An organic radical with 4 nuclei, in a field

An electron spin 1/2 has H = 100 Sᶻ + Σ A S·I (model values, MHz) with 1 × ¹⁴N (I = 1, A = 50), 1 × ¹H (I = 1/2, A = 30) and 2 × ¹H (I = 1/2, A = 5). Bound the lowest energy E at M = Sᶻ + Σ Iᶻ = 0 and 1.

Bounds are rounded outwards (lower ones down, upper ones up), and the pieces' minima and the coefficients in Hψ/ψ are rounded down. Gains and percentages come from the printed bounds.

A star of bonds has no sign problem, so by Perron–Frobenius each group's total spin K is maximal in the lowest state, K = (1, 1/2, 1). Give each a piece A S·K + βSᶻ − μm, with m = Sᶻ + Kᶻ. These sum to H − μM if Σβ = 100 + 2μ, and then E ≥ μM + the sum of their minima. Their lower Breit–Rabi levels are −A/4 − μm − ½√(A²(K+½)² + 2Aβm + β²), or AK/2 ± β/2 − μm in the stretched states m = ±(K+½). With μ = 0, β = (59, 35, 6) gives E ≥ −67.400 − 30.549 − 6.779 = −104.728 at every M.

Barta's bound is E ≥ min Hψ/ψ for any ψ > 0, with the off-diagonal elements made negative. View a group as 2K qubits with n up, and take ψ = Π zⁿ. To the diagonal energy, flip-flops add −Σ|A|z(2K − n)/2 with the electron up, and −Σ|A|n/(2z) with it down.

M = 0. The basis state Sᶻ = −1/2, Kᶻ = (1, 1/2, −1) gives E ≤ −(100 + 50×1 + 30×1/2 − 5×1)/2 = −80. With μ = −6 the minima are:
  A = 50, β = 52.5, at m = 1/2: −12.5 + 3 − ½√(75² + 2625 + 52.5²) ≥ −61.956
  A = 30, β = 32.9, at m = 0: −7.5 − ½√(30² + 32.9²) ≥ −29.763
  A = 5, β = 2.6, at m = −3/2 (stretched): 2.5 − 1.3 − 9 ≥ −7.800
So E ≥ −61.956 − 29.763 − 7.800 = −99.519. With z = (2, 2, 1), Hψ/ψ is at least:
  electron up, Σn = 2: −120 + 75n₁ + 45n₂ + 5n₃, least at (0, 0, 2): −110
  electron down, Σn = 3: −15 − 37.5n₁ − 22.5n₂ − 5n₃, least at (2, 1, 0): −112.5
So E ≥ −112.5 by Barta. Diagonalizing 10 states certifies [−90.1211, −90.1210], with ⟨Kᶻ⟩ ≈ (0.94, 0.49, −1.00).

M = 1. The basis state Sᶻ = −1/2, Kᶻ = (1, 1/2, 0) gives E ≤ −(100 + 50×1 + 30×1/2)/2 = −82.5. With μ = −2 the minima are:
  A = 50, β = 53, at m = 1/2: −12.5 + 1 − ½√(75² + 2650 + 53²) ≥ −64.141
  A = 30, β = 33, at m = 0: −7.5 − ½√(30² + 33²) ≥ −29.800
  A = 5, β = 10, at m = 1/2: −1.25 + 1 − ½√(7.5² + 50 + 10²) ≥ −7.431
So E ≥ −64.141 − 29.800 − 7.431 − 2 = −103.372. With z = (2.77, 5.28, 36.7), Hψ/ψ is at least:
  electron up, Σn = 3: −386.2 + 94.25n₁ + 94.2n₂ + 94.25n₃, least at (2, 1, 0): −103.5
  electron down, Σn = 4: −15 − 34.026n₁ − 17.841n₂ − 2.569n₃, least at (2, 1, 1): −103.462
So E ≥ −103.5 by Barta. Diagonalizing 8 states certifies [−92.3727, −92.3726], with ⟨Kᶻ⟩ ≈ (0.94, 0.49, 0.004).

Each bound's distance from the upper end of E's enclosure, relative to that end's gain below the basis state. The last two bounds optimize a log ψ that is quadratic in the n's:
M | gain | pieces | Barta | quadratic, lower | quadratic, upper
0 | 10.121 | 93% | 221% | −90.1212 (<0.01%) | −90.1210 (<0.01%)
1 | 9.8726 | 111% | 113% | −92.3727 (<0.01%) | −92.3726 (<0.01%)